Weighted clusters for the spin-1/2 XY model on the stacked triangular lattice, J = (1, 1), Δ = 0

Spins 1/2 sit on the infinite stacked triangular lattice (identical layers directly above each other). Its 3D cell has one site (A), and A(1,0,0) is A shifted by (1,0,0) cells. Each cell's four bonds form two symmetry classes:
class 1, J₁ = 1: A–A(1,0,0), A–A(0,1,0), A–A(1,−1,0) (in a layer, making sheets)
class 2, J₂ = 1: A–A(0,0,1) (between layers, making chains)
H = Σ J (SˣᵢSˣⱼ + SʸᵢSʸⱼ + Δ SᶻᵢSᶻⱼ) counts each bond once, with Δ = 0 and ħ = 1. Bound the ground-state energy per site, e.

Bounds are rounded outwards (lower ones down, upper ones up). Unless stated otherwise, gaps and percentages come from the printed numbers.

Let t₁, t₂ be the means of ⟨SˣSˣ + SʸSʸ⟩ over each class and z₁, z₂ those of ⟨SᶻSᶻ⟩ over each class. Then e = 3t₁ + t₂. One bond splits by its total Sᶻ, with levels −0.5, 0.5, 0. Term by term, e ≥ −4 × 0.5 = −2.0000.

Any state bounds e from above. These repeat a unit along the given cell vectors, perhaps with commuting or disjoint gates on top, so that interval arithmetic can evaluate them on the infinite lattice.
optimized unit | repeated by | e ≤
six unentangled spins | (2,−1,0) (1,1,0) (0,0,2) | −0.625 + 10⁻⁶
six spins with 24 commuting gates exp(−iθSᶻSᶻ), one a bond, in local axes | (2,−1,0) (1,1,0) (0,0,2) | −0.6516
one 6-site cluster | (2,−1,0) (1,1,0) (0,0,2) | −0.6369
one 6-site cluster joined by two 3-site gates | (2,−1,0) (1,1,0) (0,0,2) | −0.6422

For Anderson's cluster bound, spread one cell's total couplings, 3 for t₁, 1 for t₂, 0 for z₁ and 0 for z₂, over the matching terms in a cluster, to make an operator W. Averaged over its symmetry copies, ⟨W⟩ = e in the ground state, so e ≥ λ for its lowest eigenvalue λ. The weights can be tuned, and other terms added with weights that cancel over equivalent places, since neither changes that average. These are six of 39 clusters tried with tuned weights, each the best trade-off of bound and simplicity in its size range, except V, picked as a weaker contrast:
I, a class-2 bond with three of its 14 neighbours: A, A(0,0,1), A(−1,0,0), A(0,−1,0), A(−1,1,0)
II, A with six of its eight neighbours: A, A(0,−1,0), A(−1,1,0), A(0,1,0), A(1,−1,0), A(0,0,1), A(0,0,−1)
III, A with its eight neighbours: A, A(0,0,1), A(0,0,−1), A(1,0,0), A(−1,0,0), A(0,1,0), A(0,−1,0), A(1,−1,0), A(−1,1,0)
IV, A with its eight neighbours and two further sites: A, A(0,0,1), A(0,0,−1), A(0,0,2), A(0,0,−2), A(1,0,0), A(−1,0,0), A(0,1,0), A(0,−1,0), A(1,−1,0), A(−1,1,0)
V, a class-1 triangle with nine of its 15 neighbours: A, A(1,0,0), A(0,1,0), A(1,1,0), A(1,−1,0), A(−1,1,0), A(0,0,1), A(0,0,−1), A(1,0,1), A(1,0,−1), A(0,1,1), A(0,1,−1)
VI, A with its eight neighbours and four further sites: A, A(0,0,1), A(0,0,−1), A(0,0,2), A(0,0,−2), A(0,0,3), A(0,0,−3), A(1,0,0), A(−1,0,0), A(0,1,0), A(0,−1,0), A(1,−1,0), A(−1,1,0)

The table has certified lower bounds on e, with the number of free weights in brackets. The gap is from a row's best bound to the best trial state's energy, relative to that energy's magnitude, 0.6516.
cluster | sites | bonds by class | equal weights | tuned weights | added pair terms | added four-site terms | gap | seconds
I | 5 | 5+1 | −1.0061 | −0.8324 (4) | −0.8241 (6) | −0.8241 (10) | 26% | 0.1
II | 7 | 6+2 | −0.8536 | −0.7329 (2) | none free | none free | 12% | 0.6
III | 9 | 12+2 | −0.8620 | −0.7142 (2) | none free | −0.7136 (3) | 9.5% | 1
IV | 11 | 12+4 | −0.8525 | −0.7041 (4) | −0.7012 (6) | −0.7011 (9) | 7.6% | 3
V | 12 | 15+6 | −0.7189 | −0.7087 (4) | −0.7065 (6) | −0.7049 (91) | 8.2% | 6
VI | 13 | 12+6 | −0.8470 | −0.7023 (6) | −0.6978 (14) | not run | 7.1% | 4
On VI, tuned weights close 74% of the gap from −0.8470 and added pair terms 2.3%. The 11 sites of IV beat the 12 of V by 0.0038.

Number the sites of IV from 1 to 11. Each row's terms share its weight evenly.
for | terms | equal weight | mean in a ground state of that W | tuned weight
t₁ | 1–6, 1–7, 1–8, 1–9, 1–10, 1–11 | 1.5 | −0.019 | 2.05
t₁ | 6–8, 6–10, 7–9, 7–11, 8–11, 9–10 | 1.5 | −0.323 | 0.95
t₂ | 1–2, 1–3 | 0.5 | −0.282 | 0.83
t₂ | 2–4, 3–5 | 0.5 | −0.397 | 0.17
z₁ | 1–6, 1–7, 1–8, 1–9, 1–10, 1–11 | 0 | −0.002 | 0.37
z₁ | 6–8, 6–10, 7–9, 7–11, 8–11, 9–10 | 0 | −0.097 | −0.37
z₂ | 1–2, 1–3 | 0 | −0.079 | 0.03
z₂ | 2–4, 3–5 | 0 | −0.157 | −0.03
Equal weights let t₁ be −0.323 on 6–8 but −0.019 on the equivalent 1–6. Tuning gives these two terms the weights 0.16 and 0.34, and both means become −0.135 in a mixture of the tuned W's lowest states. For total Sᶻ = 1/2, 3/2, 5/2, 7/2, 9/2, W's lowest levels are −0.7042, −0.6939, −0.6754, −0.6467, −0.5780, and no other sector goes below the least of them. With these rounded weights, interval Cholesky factorization proves W ≥ −0.7042, so e ≥ −0.7042. The table's −0.7041 comes from a separate certificate, with the weights tuned to seven decimals.

That optimum still tells apart operators that the lattice makes equivalent. Added terms equalize the sets (a) and (b) in turn.
set | added terms | mean just before its turn | weight
(a) | SˣSˣ + SʸSʸ on 1–4, 1–5 | 0.230 | −0.28
(a) | SˣSˣ + SʸSʸ on 2–3 | 0.266 | 0.28
(b) | Sᶻ₁Sᶻ₄, Sᶻ₁Sᶻ₅ | 0.002 | −0.14
(b) | Sᶻ₂Sᶻ₃ | 0.008 | 0.14
The eight earlier weights are now 2.04, 0.96, 1.07, −0.07, 0.43, −0.43, −0.14, 0.14. With this rounding, W ≥ −0.7012, so e ≥ −0.7012, a gain of 0.003. With unrounded weights, the two steps bring 79% and 21% of the gain.

The best lower bound is the table's entry for VI with added pair terms, whose certificate isn't printed. So −0.6978 ≤ e ≤ −0.6516, which is 0.0266 to 0.0728 below the unentangled state's −0.625. Diagonalizing 16 sites with periods (2,−2,−1) (1,2,−1) (1,0,2) gives an uncertified −0.5586, which the upper bound rules out for the infinite lattice.
uncertified mean | optimum of cluster VI | best trial state | difference × coefficient in e
t₁ | −0.1346 | −0.1270 | 0.0228
t₂ | −0.2940 | −0.2707 | 0.0233
z₁ | −0.0231 | −0.0139 | 0.0000
z₂ | −0.0578 | −0.0298 | 0.0000
The last column adds up to 0.0461, which differs from cluster VI's gap of 0.0462 owing to rounding.

Retuning cluster IV, without added terms, at other values of Δ gives these bounds, beside its uncertified means:
Δ | e ≥ | t₁ | t₂ | z₁ | z₂
−0.6 | −0.6430 | −0.09 | −0.26 | 0.08 | −0.02
−0.4 | −0.6546 | −0.13 | −0.30 | −0.02 | −0.05
−0.2 | −0.6778 | −0.13 | −0.30 | −0.02 | −0.06
0.2 | −0.7334 | −0.14 | −0.30 | −0.03 | −0.06
0.4 | −0.7660 | −0.13 | −0.29 | −0.04 | −0.07
0.8 | −0.8525 | −0.13 | −0.27 | −0.05 | −0.10
Used as a trial state at another Δ, the original ground state has energy e + (3z₁ + z₂)(Δ), which can't be below that row's bound. Since e ≤ −0.6516, Δ = 0.8 gives 3z₁ + z₂ ≥ (−0.8525 + 0.6516)/0.8 ≥ −0.252 and Δ = −0.6 gives 3z₁ + z₂ ≤ (−0.6430 + 0.6516)/(−0.6) ≤ −0.014.